Bottom of the lowest band, from local energies, in a rectangular lattice with plane group pm

A particle in the infinite continuum has H = −∇² + V, where

V = 1.5 C₁ − C₂ − C₃
C₁ = sin y
C₂ = cos x cos y
C₃ = cos x sin y

The coordinates are the phases bᵢ·r of the cell's reciprocal basis, so ∇² = ∂x² + 0.75∂y², with energies in units of ħ²b₁²/2m. Reciprocal vectors G = (h, j) have integer entries, and |G|² = h² + 0.75j². Bound the least energy E₀, which is measured from V's mean.

Bounds are rounded outwards (lower ones down, upper ones up). Percentages come from the printed numbers.

Term by term V ≥ −(1.5×1 + 1×1 + 1×1) = −3.5, and subdividing the cell proves V ≥ v = −2.7. To improve on E₀ ≥ −2.7, write H = (∇ + ∇S)†·(∇ + ∇S) + ε, with S real and periodic. Here ε = V + ∇²S − |∇S|² is the local energy of exp(−S). The first term is nonnegative and annihilates exp(−S), so min ε ≤ E₀ ≤ max ε (Barta).

Build S from C₁, C₂ and C₃. Each symmetrized wave C below has −∇²C = tC, so its coefficient in ∇Cᵢ·∇Cⱼ is that in CᵢCⱼ times (tᵢ + tⱼ − t)/2.

wave | t | size at most
C₁ | 0.75 | 1
C₂ | 1.75 | 1
C₃ | 1.75 | 1
C₄ = cos x | 1 | 1
C₅ = cos 2y | 3 | 1
C₆ = sin 2y | 3 | 1
C₇ = cos 2x | 4 | 1
C₈ = cos x cos 2y | 4 | 1
C₉ = cos x sin 2y | 4 | 1
C₁₀ = cos 2x cos 2y | 7 | 1
C₁₁ = cos 2x sin 2y | 7 | 1

C₁² = 1/2 − (1/2) C₅, so |∇C₁|² = 3/8 + (3/8) C₅
C₁C₂ = (1/2) C₉, so ∇C₁·∇C₂ = −(3/8) C₉
C₁C₃ = (1/2) C₄ − (1/2) C₈, so ∇C₁·∇C₃ = (3/8) C₄ + (3/8) C₈
C₂² = 1/4 + (1/4) C₅ + (1/4) C₇ + (1/4) C₁₀, so |∇C₂|² = 7/16 + (1/16) C₅ − (1/16) C₇ − (7/16) C₁₀
C₂C₃ = (1/4) C₆ + (1/4) C₁₁, so ∇C₂·∇C₃ = (1/16) C₆ − (7/16) C₁₁
C₃² = 1/4 − (1/4) C₅ + (1/4) C₇ − (1/4) C₁₀, so |∇C₃|² = 7/16 − (1/16) C₅ − (1/16) C₇ + (7/16) C₁₀

For S = s₁C₁ + s₂C₂ + s₃C₃, ε has mean −0.375 s₁² − 0.4375 s₂² − 0.4375 s₃², and its terms include C₁ times 1.5 − 0.75 s₁, C₂ times −1 − 1.75 s₂ and C₃ times −1 − 1.75 s₃.

The coefficients 2, −4/7 and −4/7 would make ∇²S cancel V. Tuned for a term-by-term estimate, S = −0.57 C₂ − 0.57 C₃ gives
ε = −0.2842875 + 1.5 C₁ − 0.0025 C₂ − 0.0025 C₃ − 0.0406125 C₆ + 0.0406125 C₇ + 0.2842875 C₁₁.
The waves add up to at most 1.871 in size, so E₀ ≥ −2.16.

Tuned for the true minimum, S = 0.61 C₁ − 0.35 C₂ − 0.48 C₃ gives
ε = −0.29393125 + 1.0425 C₁ − 0.3875 C₂ − 0.16 C₃ + 0.2196 C₄ − 0.13279375 C₅ − 0.021 C₆ + 0.02205625 C₇ + 0.2196 C₈ − 0.160125 C₉ − 0.04720625 C₁₀ + 0.147 C₁₁.
Subdivision proves −1.39 ≤ ε ≤ 1.3 everywhere.

Since min ε is concave in S, it can be maximized numerically, and then proved by subdivision. The listed waves join S in order of their terms' sizes in the last ε above. The shortfall is measured from the upper end of −1.1291 ≤ E₀ ≤ −1.1290, which Ritz's method and a Schur complement give in 480 fully symmetric functions (the ground state is positive, so it has that symmetry).

waves in S | rounded coefficients of C₁, C₂, C₃ | E₀ ≥ | relative shortfall | time
C₁, C₂ and C₃ | 0.61, −0.35, −0.47 | −1.39 | 23% | 24 ms
+ C₄, C₈ | 0.82, −0.33, −0.45 | −1.35 | 20% | 54 ms
+ C₅, C₉, C₁₁ | 0.88, −0.43, −0.54 | −1.25 | 11% | 74 ms
+ C₆, C₇, C₁₀ | 0.98, −0.42, −0.39 | −1.212 | 7.4% | 0.1 s
+ 11 more from the previous row's ε | 1.1, −0.56, −0.48 | −1.160 | 2.7% | 0.2 s
+ 22 more from the previous row's ε | 1.2, −0.59, −0.56 | −1.147 | 1.6% | 1.3 s

The dual of the first row minimizes the energy over densities subject only to the uncertainty relation ⟨−∇²⟩ ≥ (9/64) ⟨C₁⟩²/⟨3/8 + (3/8) C₅⟩ and those for other mixtures of C₁, C₂ and C₃. These means are uncertified:

mean of | relaxed density | ground state
C₁ | −0.75 | −0.75
C₂ | 0.19 | 0.16
C₃ | 0.52 | 0.44
−∇² | 0.44 | 0.59

Second-order perturbation theory gives −1.5²×(1/2)/0.75 − 1²×(1/4)/1.75 − 1²×(1/4)/1.75 ≈ −1.786, which is provably too low, by about 58% of |E₀|.